A Delsarte–Yudin test of the axes through an extended cyclic code of length 66 and dimension 13 over GF(2) as a ground state of 1/(r² + 2) on ℝP⁶⁵

N = 4096 undirected axes in ℝ⁶⁶ act as classical particles. Two at an angle θ have the distance r = sin θ. The energy E sums 1/(r² + 2) over all 8386560 pairs, and E₀ is its minimum. The candidate is the axes through the sequences of length 65 over GF(2) that obey the linear recurrence with characteristic polynomial z¹³ + z¹² + z⁹ + z⁴ + z + 1, each followed by its sum, with each symbol replaced by ±1 and the whole vector normalized.

Bounds are rounded outwards (lower ones down, upper ones up). Unlike other decimals, differences from a bound (also as percentages) use its printed value.

Words that differ in w places have the inner product 1 − (1/33)w. The code is linear, and listing it gives each word's partners as 585 at w = 26, 975 at w = 28, 1365 at w = 30, 1170 at w = 32, 1170 at w = 34, 1365 at w = 36, 975 at w = 38, 585 at w = 40, 1 at w = 66. Opposite points share an axis, so the counts at ± each inner product are added and halved.

With t = cos²θ, a pair has f(t) = 1/(3 − t). The zonal polynomials of ℝP⁶⁵ are P₁ = (66t − 1)/65, P₂ = (4760t² − 408t + 3)/4355, P₃ = (24864t³ − 5040t² + 210t − 1)/20033, … Decimals are calculated from unrounded values, and then rounded.
t | partners n | f | P₁ | P₂ | P₃
1/1089 | 1170 | 1089/3266 | −31/2145 | 0.00060376 | −4.0503×10⁻⁵
1/121 | 1365 | 121/362 | −1/143 | −137/12752311 | 2.0233×10⁻⁵
25/1089 | 975 | 1089/3242 | 17/2145 | −0.00088583 | 7.3159×10⁻⁵
49/1089 | 585 | 1089/3218 | 1/33 | −0.0013137 | 2.5466×10⁻⁵
So E/N = ½ Σ n f = 685.925861. The candidate's structure factors S_k = 1 + Σ n P_k are S₁ = 0, S₂ = 0.059540, S₃ = 1.0665, so it's a 1-design. Any configuration's S_k are sums of squares, and for h = Σ c_k P_k,
2E/N = 4096c₀ − h(1) + Σ n (f − h) + Σ_(k≥1) c_k S_k.
A bound needs h ≤ f and c₁, c₂, … ≥ 0.

Interpolating f at its own 1/1089, 1/1089, 1/121, 1/121, 25/1089, 25/1089, 49/1089, 49/1089 gives Newton coefficients 1089/3266, 0.111179163, 0.0371620958, 0.0124215845, 0.00417245698, 0.001401544, 0.000474295033, 0.000160505684, and h = 0.335042202 + 0.112667474 P₁ + 0.0363256236 P₂ + 0.011259687 P₃ + 0.00336309357 P₄ + 0.000966609718 P₅ + 0.000257402119 P₆ + (4.93127819×10⁻⁵) P₇. It proves E₀/N ≥ 685.91646, and misses the candidate by (c₂S₂ + c₃S₃ + c₄S₄ + c₅S₅ + c₆S₆ + c₇S₇)/2 ≈ 0.00940.

In an ideal 2-design, the 4095 partners would have Σt = 2015/33, Σt² = 325/187. Radau quadrature puts them at 0 and the root of 527t − 15, that is at 0, 0.0285, with weights 1949.74, 2145.26. Let h touch f nearby. The divided differences of f at 0, 1/30, 1/30 are
order 0: 1/3, 30/89, 30/89
order 1: 10/89, 900/7921
order 2: 300/7921
Newton's products expand as
t = 1/66 + (65/66) P₁
t(t − 1/30) = 1/6120 + (13/252) P₁ + (871/952) P₂
So h = 0.335041939 + 0.112610951 P₁ + (65325/1885198) P₂. The slack f − h = (300/7921)t(t − 1/30)²/(3 − t) is nonnegative on [0, 1). Hence E₀/N ≥ (4096c₀ − h(1))/2 ≈ (4096 × 0.335041939 − 11461/23763)/2, and
685.92473 ≤ E₀/N ≤ 685.92587.

These bounds differ by 0.00114, which is 1.6% of the 0.0730 saved over random positions. Of the slack, 0.6% comes from t = 1/1089, 4.0% from t = 1/121, 1.4% from t = 25/1089, 2.0% from t = 49/1089 and 92.0% from S₂.

Lower degrees give 685.909 (degree 1, contacts at 0.015).